Young-diagram inequalities for an SU(4) strip with three sites, two pentagons and two hexagons per cell

For each n ∈ ℤ, the sites aₙ, bₙ and cₙ have four states (colours), P swaps two sites, and

H = Σₙ [P(aₙ, cₙ) + P(aₙ, bₙ₊₁) + P(bₙ, cₙ₊₁) + P(bₙ, bₙ₊₁) + P(cₙ, aₙ₊₂)].

Bound the ground-state energy per cell, e, in exact rationals.

Bounds are rounded outwards (lower ones down, upper ones up), but values after ≈ are rounded to the nearest. The gap and percentages come from the printed bounds.

Averaged over n, let x = ⟨P(aₙ, cₙ)⟩, y = ⟨P(aₙ, bₙ₊₁) + P(bₙ, cₙ₊₁)⟩/2, z = ⟨P(bₙ, bₙ₊₁)⟩ and u = ⟨P(cₙ, aₙ₊₂)⟩, so that e = x + 2y + z + u. A block here is two groups of sites, with one coupling inside each and one between them. The sum P(A) of all swaps in a group equals Σ(column − row) over the boxes of its Young diagram, which has at most four rows and is written by row lengths. The swaps across are P(A; B) = P(A ∪ B) − P(A) − P(B), and α⊗β → γ gives the diagrams of A, B and A ∪ B. A block's lowest level, averaged over its images under the lattice's symmetries, is a linear inequality on the means, and a linear program combines these.

Single bonds give x ≥ −1, y ≥ −1, z ≥ −1 and u ≥ −1, so e ≥ −1 − 2 − 1 − 1 = −5. Such blocks of three or four gain nothing in x, y, z and u alone.

Blocks of five sites:
- P(a₁, b₁, b₃, c₃; b₂) is least for [211]⊗[1] → [2111], at −5 + 2 = −3, so y + z ≥ −3/2 (the last optimum had −2).
Then e = x + y + (y + z) + u ≥ −1 − 1 − 3/2 − 1 = −9/2 = −4.5. An optimal point is x = −1, y = −1, z = −1/2, u = −1. Such blocks of six gain nothing in x, y, z and u alone.

Bring in the uncoupled p = ⟨P(bₙ, aₙ₊₁) + P(cₙ, bₙ₊₁)⟩/2, which must cancel in the end:
- 2P(c₁, b₂; a₁) − P(c₁, b₂) is least for [11]⊗[1] → [111], at 2(−3 + 1) − (−1) = −3, tied with [2]⊗[1] → [21], so 2x + 2y − p ≥ −3.
- P(a₁, b₁, c₁, b₃, c₃; b₂) is least for [221]⊗[1] → [2211], at −5 + 2 = −3, tied with [311]⊗[1] → [3111], so 2y + 2z + p ≥ −3.
Then e = (1/2)(2x + 2y − p) + (1/2)(2y + 2z + p) + u ≥ −3/2 − 3/2 − 1 = −4. An optimal point is x = −1, y = −2/3, z = −2/3, u = −1, p = −1/3.

Bring in the uncoupled q = ⟨P(aₙ, aₙ₊₂) + P(cₙ, cₙ₊₂)⟩/2 and r = ⟨P(bₙ, aₙ₊₃) + P(cₙ, bₙ₊₃)⟩/2, which must cancel in the end:
- 2P(a₁, a₃, c₃; c₁, b₂) − P(c₁, b₂) is least for [111]⊗[2] → [2111], at 2(−5 + 3 − 1) − 1 = −7, tied with [21]⊗[11] → [2111] and [21]⊗[2] → [221], so 2x + 4y + 2u + p + 2q ≥ −7.
- 3P(b₁, a₂, a₄; c₂) − P(b₁, a₂, a₄) is least for [111]⊗[1] → [1111], at 3(−6 + 3) − (−3) = −6, tied with [21]⊗[1] → [211] and [3]⊗[1] → [31], so 3x + 3y + 3u − p − q − r ≥ −6.
- 2P(a₁, a₃; c₁) − P(a₁, a₃) is least for [11]⊗[1] → [111], at 2(−3 + 1) − (−1) = −3, tied with [2]⊗[1] → [21], so 2x + 2u − q ≥ −3.
- 2P(b₁, c₂; a₄) − P(b₁, c₂) is least for [11]⊗[1] → [111], at 2(−3 + 1) − (−1) = −3, tied with [2]⊗[1] → [21], so −y + 2u + 2r ≥ −3.
Then e = (3/26)(2x + 4y + 2u + p + 2q) + (2/13)(3x + 3y + 3u − p − q − r) + (1/13)(2x + 2y − p) + (1/13)(2x + 2u − q) + (10/13)(y + z) + (3/26)(2y + 2z + p) + (1/13)(−y + 2u + 2r) ≥ −21/26 − 12/13 − 3/13 − 3/13 − 15/13 − 9/26 − 3/13 = −51/13 ≈ −3.9231. An optimal point is x = −19/26, y = −10/13, z = −19/26, u = −12/13, p = 0, q = −4/13, r = −25/26.

All two-group blocks of up to six among nine consecutive sites (ordered a₁, b₁, c₁, a₂, …), with 16 unknowns, give e ≥ −176/47 ≈ −3.7447 from 10 inequalities, a separate certificate that is not printed. The uncoupled p, q and r were picked with hindsight, by trying subsets of the means in this program's certificate.

From above, take products of antisymmetrized blocks. A swap is −1 inside one, and between blocks its mean is the chance of equal colours. Periods of 1, 2, 3 and 4 cells were searched.
- Single sites, repeated every two cells: give colour 1 to a₁, b₁, colour 2 to c₁, a₂ and colour 3 to b₂, c₂. Then x = 0, y = 0, z = 0 and u = 0, so e ≤ 0.
- Pairs, repeated every four cells: antisymmetrize b₁b₂ in colours {1, 2}, c₁a₃ in colours {1, 2}, c₂a₄ in colours {3, 4}, b₃b₄ in colours {3, 4}, c₃a₅ in colours {3, 4} and c₄a₆ in colours {1, 2}. Then x = 0, y = 0, z = (−2×1 + 2×0)/4 = −1/2 and u = −1, so e ≤ −3/2 = −1.5.
- Up to four sites, repeated every four cells: antisymmetrize a₁c₁a₃c₃ in a singlet, b₁a₂b₂c₂ in a singlet and b₃a₄b₄c₄ in a singlet. Then x = −1, y = (6×1/4 − 2×1)/8 = −1/16, z = (−2×1 + 2×1/4)/4 = −3/8 and u = (−1 + 3×1/4)/4 = −1/16, so e ≤ −25/16 = −1.5625.

Numerically, weighted clusters of 8 sites certify e ≥ −3.995 (0.5 s for the best cluster tried), and a matrix-product state of bond dimension 32 certifies e ≤ −2.281 (53 s). The gap between the rational bounds −176/47 (from all two-group blocks) and −25/16 is 2.18, about 62% of the best upper bound's depth below the infinite-temperature energy of 1.25.

The matrix-product state has x = −0.468, y = −0.225, z = −0.585, u = −0.779, p = 0.433, q = −0.004 and r = 0.066 (uncertified).